Solvable potentials from below for a cosh-type well in two-dimensional hyperbolic space

(a) A particle in two-dimensional hyperbolic space of curvature −1 has H = −∇² + V with V = (1/4) cosh⁴r − 20 sech²r − 6 sech⁴r (ħ²/2m = 1), where r is the distance from a fixed point. E₀ < E₁ < … are its levels among radial states. Bound the first levels from below, each by its own solvable potential, and enclose the spacing E₁ − E₀.
(b) As in (a), with V = (1/2) cosh⁴r − 20 sech²r − 6 sech⁴r.

Bounds are rounded outwards (lower ones down, upper ones up). Percentages and bounds on E₁ − E₀ come from the rounded numbers as printed.

(a) Here ∇²ψ = ψ″ + ψ′ coth r, with weight sinh r. Put y = sech²r ∈ (0, 1], so that y′ = −2y tanh r, tanh²r = 1 − y and V = 1/(4y²) − 20y − 6y².

By the min–max principle, V ≥ V₀ + C everywhere puts each level at least C above the matching level of V₀. The best V₀ can differ for each n.

Level n = 0. The Pöschl–Teller potential V₀ = −19026y/625 has levels eₙ = 1/4 − (227/50 − 2n)² for n < 227/100, and a continuum from 1/4. Since
  y²(V − V₀ − 469/100) = 1/4 − 469y²/100 + 6526y³/625 − 6y⁴ = (1 − y)[6y(y − 9/20)² + (599/625)(y − 1/2)² + (11/1250 − 41y/5000)] + 1/625 ≥ 0
min–max gives E₀ ≥ −12726/625 + 469/100 = −39179/2500.

Level n = 1. The Pöschl–Teller potential V₀ = −525y/16 has levels eₙ = 1/4 − (19/4 − 2n)² for n < 19/8, and a continuum from 1/4. Since
  y²(V − V₀ − 229/40) = 1/4 − 229y²/40 + 205y³/16 − 6y⁴ = (y − 2/5)²[y(641/80 − 6y) + 369/400] + (289/400)(y − 32/85)² ≥ 0
min–max gives E₁ ≥ −117/16 + 229/40 = −127/80.

Level n = 2. The Pöschl–Teller potential V₀ = −42y has levels eₙ = 1/4 − (11/2 − 2n)² for n < 11/4, and a continuum from 1/4. Since
  y²(V − V₀ − 26/3) = 1/4 − 26y²/3 + 22y³ − 6y⁴ = y(y − 1/3)²(18 − 6y) + 4(y − 1/4)² ≥ 0
min–max gives E₂ ≥ −2 + 26/3 = 20/3.

Upper bounds. The eigenvalues of H on any two-dimensional subspace, its Ritz values, lie above E₀ and E₁ in turn. Take φ = sech⁴r and the orthogonal χ = (y − 7/9)φ. Matrix elements are taken as (g, Hh) = ∫(g′h′ + Vgh). Averaging over the normalized φ², ⟨yⁿ⁺¹⟩/⟨yⁿ⟩ = (2n + 7)/(2n + 9), so ⟨1/y²⟩ = 7/3, ⟨1/y⟩ = 7/5, ⟨y⟩ = 7/9, ⟨y²⟩ = 7/11, ⟨y³⟩ = 7/13 and ⟨y⁴⟩ = 7/15. Then
  (φ, Hφ) = ⟨1/(4y²) + 16 − 36y − 6y²⟩ = 7/12 + 16 − 28 − 42/11 = −2011/132
  (φ, Hχ) = ⟨−7/(36y²) + 1/(4y) − 112/9 + 52y − 118y²/3 − 6y³⟩ = −49/108 + 7/20 − 112/9 + 364/9 − 826/33 − 42/13 = −7042/19305
  (χ, Hχ) = ⟨49/(324y²) − 7/(18y) + 3217/324 − 532y/9 + 2722y²/27 − 140y³/3 − 6y⁴⟩ = 343/972 − 49/90 + 3217/324 − 3724/81 + 19054/297 − 980/39 − 14/5 = −1943/173745
  ‖χ‖² = ⟨49/81 − 14y/9 + y²⟩ = 49/81 − 98/81 + 7/11 = 28/891
The Ritz values solve (E + 2011/132)(E + 1943/5460) = 1771063/418275, so E₀ ≤ −156063/20020 − √((111704/15015)² + 1771063/418275) < −15.51 and E₁ ≤ −156063/20020 + √((111704/15015)² + 1771063/418275) < −0.07.

So −15.68 ≤ E₀ ≤ −15.51 and −1.59 ≤ E₁ ≤ −0.07, which gives 13.92 ≤ E₁ − E₀ ≤ 15.61. Numerically (not certified) the levels are −15.525, −0.510 and 13.023, so the lower bounds −15.68, −1.59 and 6.66 miss by 1.0%, 7.2% and 42% of the first spacing.

(b) Put y = sech²r ∈ (0, 1], so that y′ = −2y tanh r, tanh²r = 1 − y and V = 1/(2y²) − 20y − 6y².

Level n = 0. The Pöschl–Teller potential V₀ = −1147y/36 has levels eₙ = 1/4 − (14/3 − 2n)² for n < 7/3, and a continuum from 1/4. Since
  y²(V − V₀ − 317/50) = 1/2 − 317y²/50 + 427y³/36 − 6y⁴ = (y − 3/5)²[(1 − y)(241/180 + 6y) + 611/18000] + (81/2000)(y − 17/45)² ≥ 0
min–max gives E₀ ≥ −775/36 + 317/50 = −13669/900.

Level n = 1. The Pöschl–Teller potential V₀ = −143y/4 has levels eₙ = 1/4 − (5 − 2n)² for n < 5/2, and a continuum from 1/4. Since
  y²(V − V₀ − 33/4) = 1/2 − 33y²/4 + 63y³/4 − 6y⁴ = y(y − 1/2)²(39/4 − 6y) + 3(y − 13/32)² + 5/1024 ≥ 0
min–max gives E₁ ≥ −35/4 + 33/4 = −1/2.

Level n = 2. The Pöschl–Teller potential V₀ = −56y has levels eₙ = 1/4 − (13/2 − 2n)² for n < 13/4, and a continuum from 1/4. Since
  y²(V − V₀ − 47/3) = 1/2 − 47y²/3 + 36y³ − 6y⁴ = (y − 1/3)²[y(32 − 6y) + 1/3] + 6(y − 5/18)² ≥ 0
min–max gives E₂ ≥ −6 + 47/3 = 29/3.

Upper bounds. Take φ = (sech r)^(9/2) and the orthogonal χ = (y − 4/5)φ. Averaging over the normalized φ², ⟨yⁿ⁺¹⟩/⟨yⁿ⟩ = (n + 4)/(n + 5), so ⟨1/y²⟩ = 2, ⟨1/y⟩ = 4/3, ⟨y⟩ = 4/5, ⟨y²⟩ = 2/3, ⟨y³⟩ = 4/7 and ⟨y⁴⟩ = 1/2. Then
  (φ, Hφ) = ⟨1/(2y²) + 81/4 − 161y/4 − 6y²⟩ = 1 + 81/4 − 161/5 − 4 = −299/20
  (φ, Hχ) = ⟨−2/(5y²) + 1/(2y) − 81/5 + 1229y/20 − 889y²/20 − 6y³⟩ = −4/5 + 2/3 − 81/5 + 1229/25 − 889/30 − 24/7 = −247/1050
  (χ, Hχ) = ⟨8/(25y²) − 4/(5y) + 673/50 − 1814y/25 + 11721y²/100 − 1053y³/20 − 6y⁴⟩ = 16/25 − 16/15 + 673/50 − 7256/125 + 3907/50 − 1053/35 − 3 = 104/2625
  ‖χ‖² = ⟨16/25 − 8y/5 + y²⟩ = 16/25 − 32/25 + 2/3 = 2/75
The Ritz values solve (E + 299/20)(E − 52/35) = 61009/29400, so E₀ ≤ −377/56 − √((2301/280)² + 61009/29400) < −15.07 and E₁ ≤ −377/56 + √((2301/280)² + 61009/29400) < 1.62.

So −15.19 ≤ E₀ ≤ −15.07 and −0.50 ≤ E₁ ≤ 1.62, which gives 14.57 ≤ E₁ − E₀ ≤ 16.81. Numerically (not certified) the levels are −15.093, 1.094 and 16.844, so the lower bounds −15.19, −0.50 and 9.66 miss by 0.60%, 9.8% and 44% of the first spacing.